Sum-rule bounds on the polarizability of H₃S⁺

H₃S⁺ has three equal bonds from S, spaced evenly about the z axis at the polar angle ∠HSz, one of them in the yz plane. It has S–H = 1.37 Å and ∠HSz = 58°. Ĥ is the Coulomb Hamiltonian of 8 electrons (10 more are frozen) in 8 orbitals: 4a₁² 2e⁴ 5a₁² of Hartree–Fock (RHF) in aug-cc-pVDZ, and the 4 virtual combinations spanning their coupled response to an electric field along z. Its rounded integrals define a finite-basis problem, not the continuum one. Energies are in Eh, with totals counted from E(RHF) = −398.975 Eh. The Fock levels are 4a₁ −1.332 (72% on S), 2e −0.893 (53% on S), 5a₁ −0.784 (87% on S), v₁ −0.061, v₂ −0.009 and v₃ 0.296. Percentages are uncertified weights of orbitals on sets of like atoms and, below, of vectors in excitations i → a of the RHF determinant (only the largest are listed).

ψ is the lowest of 924 ¹A′ states (in Cs). An excited state n, at ω above it, has strength s = |⟨n|Z|ψ⟩|², where Z sums the electrons' coordinates. Bound α_zz = 2Σs/ω in atomic units, from the sums m_k = Σsωᵏ, which are expectation values in ψ, and a sharp floor under ω. Bounds are rounded outwards. Widths are taken from the printed bounds; other table entries, intermediate steps and diagnostics use unrounded values.

Z takes ψ into 923 excited ¹A′ states, as 48% 2e → v₁ and 47% 5a₁ → v₂. The lowest (93% 5a₁ → v₁) has ω ≥ Δ = 0.462. Both ψ and Δ come from an untimed diagonalization, and are then verified. The sums are m₀ = 5.21802, m₁ = 3.19956, m₂ = 1.99869 and m₃ = 1.28621. Putting every ω at Δ gives Unsöld's α_zz ≤ 2m₀/Δ = 10.436/0.462 ≈ 22.6. The mean is a₁ = m₁/m₀ = 0.61318, so by convexity α_zz ≥ 10.436/0.61318 ≈ 17.01. With the variance b₁² = m₂/m₀ − a₁² ≈ 0.00705, the worst case is a 2×2 matrix with elements a₁, b₁ and a* that has one level at Δ. That needs a* = 0.462 + 0.00705/(0.61318 − 0.462) ≈ 0.509, so α_zz ≤ 10.436/(0.61318 − 0.00705/0.5087) ≈ 17.42. From m₃ the true element is a₂ ≈ 1.035, and 10.436/(0.61318 − 0.00705/1.035) ≈ 17.210 is a lower bound again. In general the sums through m_2k fix k Lanczos steps, and α_zz = 2m₀/(a₁ − b₁²/(a₂ − b₂²/…)). As the derivatives of 1/ω alternate in sign, this is too low when cut off after a_k (Gauss), and too high when closed by the a* that puts a pole at Δ (Radau):
k | a_k | b_k | a* | α_zz ≥ | ≤ | width/middle
1 | 0.6132 | 0.08398 | 0.5087 | 17.01 | 17.42 | 2.4%
2 | 1.035 | 0.5458 | 1.028 | 17.210 | 17.287 | 0.45%
3 | 1.684 | 0.6956 | 1.199 | 17.250 | 17.268 | 0.10%
4 | 1.986 | 0.9534 | 1.617 | 17.2592 | 17.2637 | 0.026%

The 4 steps take 5 ms. At k = 2, Gauss puts the rounded strengths 5.033 at 0.597 and 0.185 at 1.051, and Radau 0.719 at 0.462, 4.479 at 0.633 and 0.020 at 1.581. The uncertified spectrum's main lines are 0.696 at 0.487 (80% 5a₁ → v₂), 4.32 at 0.619 (76% 2e → v₁) and 0.0845 at 0.806 (82% 5a₁ → v₃). Radau's pole at Δ gives 18% of its bound, but that level is dark. The upper side has 31% of the unrounded slack. The oscillator strengths sum to 2m₁ = 6.40, against 8 active electrons.

For comparison, coupled Hartree–Fock with all electrons and all of aug-cc-pVDZ gives α_zz = 16.9 (uncertified). At a frequency ν < 0.462, 2/ω becomes 1/(ω − ν) + 1/(ω + ν). At k = 4, the ν² coefficient of α_zz lies in [48.85, 49.12], and α_zz(ν) in:
ν | k = 1 | k = 2 | k = 4
0.14 | [17.95, 18.53] | [18.19, 18.33] | [18.275, 18.287]
0.28 | [21.5, 23.2] | [21.99, 22.54] | [22.252, 22.344]
0.42 | [32.0, 51.1] | [33.7, 43.3] | [35.7, 39.7]

Changing S–H from 1.37 Å, with new orbitals:
S–H | Δ | m₀ | a₁ | b₁ | α_zz at k = 1 | at k = 4
1.20 Å | 0.509 | 4.775 | 0.6694 | 0.109 | [14.26, 14.72] | [14.5788, 14.5835]
1.60 Å | 0.407 | 5.843 | 0.5453 | 0.0754 | [21.43, 21.95] | [21.6810, 21.6873]
1.80 Å | 0.364 | 6.390 | 0.4967 | 0.0819 | [25.72, 26.60] | [26.112, 26.124]

So α_zz rises at each step from 1.20 Å to 1.80 Å.